A particle in a polyomino of 14 squares with three partitions

· A B · ·
· C D E ·
F G H I J
K L M N ·

A to N are unit squares. Walls of zero thickness stand between G and L, between H and M and between M and N. Bound the lowest eigenvalue λ of the continuum −∇² in the lettered region, with ψ = 0 on its walls. Which shared edges matter most to the lower bound?

Bounds are rounded outwards (lower ones down, upper ones up). Gaps and losses come from the printed bounds.

Enlarging the region lowers λ, so the enclosing 5×4 box gives λ ≥ π²(1/25 + 1/16) ≥ 1.011. Rounding it into a disc of the same area 14 also lowers it (Faber–Krahn), so λ ≥ 2.4048²π/14 ≥ 1.297. Along a wall-to-wall chord of length ℓ, the kinetic energy is at least π²/ℓ² per unit probability. Summed over the axis-parallel chords through a point, 1/ℓ² is 1/25 + 1/9 = 34/225 in G, H and I; 1/9 + 1/9 = 2/9 in C, D and E; 1/25 + 1/4 = 29/100 in F; 1/9 + 1/4 = 13/36 in A, B and K; 1/25 + 1 = 26/25 in J; 1/9 + 1 = 10/9 in L, M and N. So λ ≥ 34π²/225 ≥ 1.491.

The inscribed 2×3 rectangle ABCDGH gives λ ≤ 13π²/36 ≤ 3.565. A better trial state mixes the normalized ground states of three rectangles, each extended by zero: u₁ on ABCDGH (2×3, level 3.565), u₂ on CDEGHI (3×2, level 3.565) and u₃ on FGHIJ (5×1, level 10.27). Where they overlap, (∫uᵢuⱼ, ∫∇uᵢ·∇uⱼ) is (0.656, 1.44) for u₁u₂; (0.264, 0.394) for u₁u₃; (0.543, 1.56) for u₂u₃. These are rounded to the safe side, and ψ = 10u₁ + 10u₂ + u₃ has ∫ψ² ≥ 348.34 and ∫|∇ψ|² ≤ 1050.35, so λ ≤ 3.016.

Hersch's method gives each shared edge its own number p, and adds p∫ψ² over that edge to the energy on one side and −p∫ψ² on the other, which changes nothing in total. Each square then separates into intervals with these Robin coefficients at their ends (∞ at walls), and λ is at least the lowest square's level. The table gives each interval's two coefficients and its ground state, with rounded constants and coordinates measured within the square, and adds up the exact levels, each rounded down.

square | x ends: ground state | y ends: ground state | level ≥
A | (∞, −0.4): sin(1.26x) | (−0.7, ∞): sin(0.921(1−y)) | 1.598 + 0.847 = 2.445
B | (0.4, ∞): sin(1.79(1−x)) | (−1.2, ∞): sinh(0.790(1−y)) | 3.206 − 0.625 = 2.581
C | (∞, −0.4): sin(1.26x) | (0.2, 0.7): cos(0.889y − 0.22) | 1.598 + 0.789 = 2.387
D | (0.4, 1): cos(1.09x − 0.35) | (0.3, 1.2): cos(1.10y − 0.27) | 1.193 + 1.203 = 2.396
E | (−1, ∞): (1−x) | (0, ∞): cos(πy/2) | 2.467
F | (∞, −1.7): sinh(1.55x) | (1.9, ∞): sin(2.27(1−y)) | −2.418 + 5.144 = 2.726
G | (1.7, −0.4): sin(0.655x + 0.37) | (∞, −0.2): sin(1.43y) | 0.428 + 2.050 = 2.478
H | (0.4, 0.2): cos(0.750x − 0.49) | (∞, −0.3): sin(1.35y) | 0.562 + 1.829 = 2.391
I | (−0.2, 2.7): sin(1.02(1−x) + 0.36) | (2.7, 0): cos(1.16(1−y)) | 1.033 + 1.354 = 2.387
J | (−2.7, ∞): sinh(2.67(1−x)) | (∞, ∞): sin(πy) | −7.153 + 9.869 = 2.716
K | (∞, 2.7): sin(2.41x) | (∞, −1.9): sinh(1.80y) | 5.819 − 3.236 = 2.583
L | (−2.7, 2.7): exp(−2.7x) | (∞, ∞): sin(πy) | −7.290 + 9.869 = 2.579
M | (−2.7, ∞): sinh(2.67(1−x)) | (∞, ∞): sin(πy) | −7.153 + 9.869 = 2.716
N | (∞, ∞): sin(πx) | (∞, −2.7): sinh(2.67y) | 9.869 − 7.153 = 2.716

Hence λ ≥ 2.387, set by C and I. Subdividing tightens this. Each row below uses the optimal p on its grid for the lower bound, and Rayleigh–Ritz with piecewise biquadratic functions for the upper one. Graded parts grow as 1:3:5:… from both ends.

parts per side | numbers p | functions | lower | upper | gap/upper | time
1 | 16 | 33 | 2.422 | 2.655 | 8.8% | 7 ms
2 equal | 88 | 177 | 2.507 | 2.629 | 4.6% | 20 ms
4 equal | 400 | 801 | 2.562 | 2.619 | 2.2% | 40 ms
8 equal | 1696 | 3393 | 2.589 | 2.615 | 0.99% | 0.2 s
8 graded | 1696 | 3393 | 2.599 | 2.613 | 0.54% | 0.2 s
16 graded | 6976 | 13953 | 2.6083 | 2.6120 | 0.14% | 0.8 s

The certificate's 2.387 closes 80% of the gap between the chords' 1.491 and the upper bound 2.6120.

The undivided squares give 2.422 with optimal p. Here one edge at a time is held at p = 0, a plain Neumann cut, and the others are re-optimized.

edge | size of its best p | λ ≥ | loss
B–D | 1.26 | 2.092 | 0.330
D–E | 0.99 | 2.153 | 0.269
I–N | 2.75 | 2.213 | 0.209
I–J | 2.75 | 2.235 | 0.187
F–G | 1.79 | 2.339 | 0.083
C–D | 0.38 | 2.339 | 0.083
D–H | 0.32 | 2.358 | 0.064
A–C | 0.69 | 2.364 | 0.058
G–H | 0.45 | 2.387 | 0.035
F–K | 1.94 | 2.400 | 0.022
A–B | 0.42 | 2.404 | 0.018
H–I | 0.22 | 2.409 | 0.013
C–G | 0.19 | 2.413 | 0.009
K–L | 2.73 | 2.415 | 0.007

No other edge costs more than the last row. The largest p, 2.75 at I–J (tied with two others), isn't the most needed: its two squares hold 7.5% of the best trial state, and those of B–D hold 40%.